Ising model on the rock-salt lattice, with J₁, J₂ and Y

The infinite rock-salt lattice consists of the integer points (x, y, z), of type A where x + y + z is even and B where it is odd, with metric R² = x² + y² + z². Each site has a spin σ = ±1, and H = Σ J σᵢσⱼ + Σ Y σᵢσⱼσₖσₗ, counting each pair once, with couplings labelled by symmetry class. Y acts on every image of the square (0,0,0), (1,0,0), (0,1,0), (1,1,0) (3 per site).

class | R² | example | pairs per site
1 | 1 | (0,0,0) to (1,0,0), A–B | 3
2 | 2 | (0,0,0) to (1,1,0), A–A | 3

Bound the ground-state energy per site, E₀, for (J₁, J₂, Y) = (3, 1, 1), (−8, 4, 1) and (20, 21, 7).

With spatial averages C = ⟨σᵢσⱼ⟩ and U = ⟨σᵢσⱼσₖσₗ⟩, the energy per site is E = 3J₁C₁ + 3J₂C₂ + 3YU. An inequality that holds in every state of a small cluster can be averaged over all the cluster's symmetry images. That makes it a linear constraint on these moments in any configuration, periodic or not. Below, a, b, c, … are the values on a cluster's sites, in order, and brackets give the classes of their pairs. Each step adds a constraint that the last optimum violates, and minimizes E again. The steps were picked from a wider search, with the final certificate known.

For (3, 1, 1), E = 9C₁ + 3C₂ + 3U. Term by term, E ≥ −15 at the moments (C₁, C₂, U) = (−1, −1, −1).
On the right triangle a (0,0,0), b (1,0,0), c (1,1,0) [ab, bc in class 1; ac in 2], ⟨(a+b+c)²⟩ = 3 + 4C₁ + 2C₂ ≥ 1, as the sum is odd, so L₁ = 1 + 2C₁ + C₂ ≥ 0. It was −2 at the last optimum; now linear programming gives E ≥ −9 at (−1, 1, −1).
On the square a (0,0,0), b (1,0,0), c (0,1,0), d (1,1,0), add these lines, whose means follow the arrows:
  ab + ac + bd + cd → 4C₁
  2abcd → 2U
Over 2⁴ states the least sum is −2, so L₂ = 1 + 2C₁ + U ≥ 0. It was −2; now E ≥ −6 at (0, −1, −1).
On (0,0,0), (1,1,0), (1,0,1) [all pairs in class 2], (a+b+c)² ≥ 1 gives L₃ = 1 + 3C₂ ≥ 0. It was −2; now E ≥ −5 at (−1/3, −1/3, −1/3).
On a (0,0,0), b (1,0,0), c (0,1,0), d (1,1,0), e (1,0,1), f (0,1,1), add:
  ab + ac + bd + be + cd + cf → 6C₁
  ad + ae + af + de + df + ef → 6C₂
  abcd → U
Over 2⁶ states the least sum is −3, so L₄ = 3 + 6C₁ + 6C₂ + U ≥ 0. It was −4/3; now E ≥ −9/2 at (−1/2, 0, 0).
The certificate is E + 9/2 = (3/4)L₁ + (21/8)L₂ + (3/8)L₄, in which no term is negative. From above, a search of periodic cells suggests σ = +1 only at (0,0,0), (1,1,0), (1,0,1), with periods (2,0,0), (0,2,0), (0,0,2) (8-site cell). Per cell 18 of 24 and 12 of 24 pairs are antiparallel, which matches the optimum, so E₀ = −9/2.
Relative to the ordering energy (a uniformly random configuration’s energy minus this one’s), 9/2, the gap went 233%, 100%, 33%, 11%, 0, and dropping one constraint reopens it to 11% (L₁), 100% (L₂) or 11% (L₄). For general couplings the multipliers are (9J₁ − 6J₂ − 18Y)/4 on L₁, (3J₁ − 6J₂ + 18Y)/8 on L₂ and (6J₂ + 6Y − 3J₁)/8 on L₄. Varying J₂ alone, the proof holds for 1/2 ≤ J₂ ≤ 3/2. Below 1/2 the structure is beaten by σ = +1 on type A and σ = −1 on type B, with moments (−1, 1, 1).

For (−8, 4, 1), E = −24C₁ + 12C₂ + 3U. With L₁ to L₄, E ≥ −31 at (1, −1/3, −1).
On the sites of L₁, (a−b+c)² ≥ 1 gives L₅ = 1 − 2C₁ + C₂ ≥ 0. It was −4/3; now E ≥ −15 at (1, 1, −1).
On the sites of L₂, add:
  −(ab + ac + bd + cd) → −4C₁
  2abcd → 2U
Over 2⁴ states the least sum is −2, so L₆ = 1 − 2C₁ + U ≥ 0. It was −2; now E ≥ −13 at (1/3, −1/3, −1/3).
On the sites of L₄, add:
  −(ab + ac + bd + be + cd + cf) → −6C₁
  ad + ae + af + de + df + ef → 6C₂
  abcd → U
Over 2⁶ states the least sum is −3, so L₇ = 3 − 6C₁ + 6C₂ + U ≥ 0. It was −4/3; now E ≥ −12 at (1/2, 0, 0).
The certificate is E + 12 = (15/2)L₅ + (9/4)L₆ + (3/4)L₇. Take σ = +1 only at (0,0,0), with periods (2,0,0), (0,2,0), (0,0,2) (8-site cell). Per cell 6 of 24 and 12 of 24 pairs are antiparallel, which matches the optimum, so E₀ = −12.
Relative to the ordering energy, 12, the gap went 158%, 25%, 8.3%, 0, and dropping one constraint reopens it to 42% (L₅), 25% (L₆) or 8.3% (L₇). As U = −(3/2)L₅ + (3/4)L₆ + (1/4)L₇, any configuration within ε of E₀ has −(1/5)ε ≤ U ≤ (1/3)ε.

For (20, 21, 7), E = 60C₁ + 63C₂ + 21U. With L₁ to L₇, E ≥ −42 at (0, −1/3, −1).
On a (0,0,0), b (1,0,0), c (0,1,0), d (1,1,0), e (0,0,1), f (1,0,1), add:
  2ab + ac + ae + bd + bf + cd + ef → 8C₁
  2df + ad + af → 4C₂
  bc + be − 2ce → 0, in a further class 2′, with R² = 2
  3(abcd + abef) → 6U
Over 2⁶ states the least sum is −6, so L₈ = 3 + 4C₁ + 2C₂ + 3U ≥ 0. It was −2/3; now E ≥ −272/7 at (−1/21, −1/3, −5/7).
On the cube a (0,0,0), b (1,0,0), c (0,1,0), d (1,1,0), e (0,0,1), f (1,0,1), g (0,1,1), k (1,1,1), add:
  ab + ac + ae + bd + bf + cd + cg + dk + ef + eg + fk + gk → 12C₁
  2(ad + af + ag + df + dg + fg) → 12C₂
  abcd + abef + aceg + bdfk + cdgk + efgk → 6U
Over 2⁸ states the least sum is −6, so L₉ = 1 + 2C₁ + 2C₂ + U ≥ 0. It was −10/21; now E ≥ −31 at (−1/6, −1/3, 0).
The certificate is E + 31 = L₃ + (9/2)L₄ + (33/2)L₉. Take σ = −1 only at (0,0,0), (1,0,0), (0,1,1), with periods (2,0,0), (0,2,0), (0,0,2) (8-site cell). Per cell 14 of 24 and 16 of 24 pairs are antiparallel, which matches the optimum, so E₀ = −31.
Relative to the ordering energy, 31, the gap went 35%, 25%, 0, and dropping one constraint reopens it to 1.6% (L₃), 9.7% (L₄) or 25% (L₉). For general couplings the multipliers are J₂ − J₁ on L₃, (3J₁ − 6Y)/4 on L₄ and (18Y − 3J₁)/4 on L₉. Varying J₂ alone, the proof holds for J₂ ≥ 20. Below 20 the structure is beaten by σ = +1 only at (0,0,0), (1,1,0), (1,0,1), with periods (2,0,0), (0,2,0), (0,0,2) (8-site cell), with moments (−1/2, 0, 0).

The searches whose results were kept took 1 s.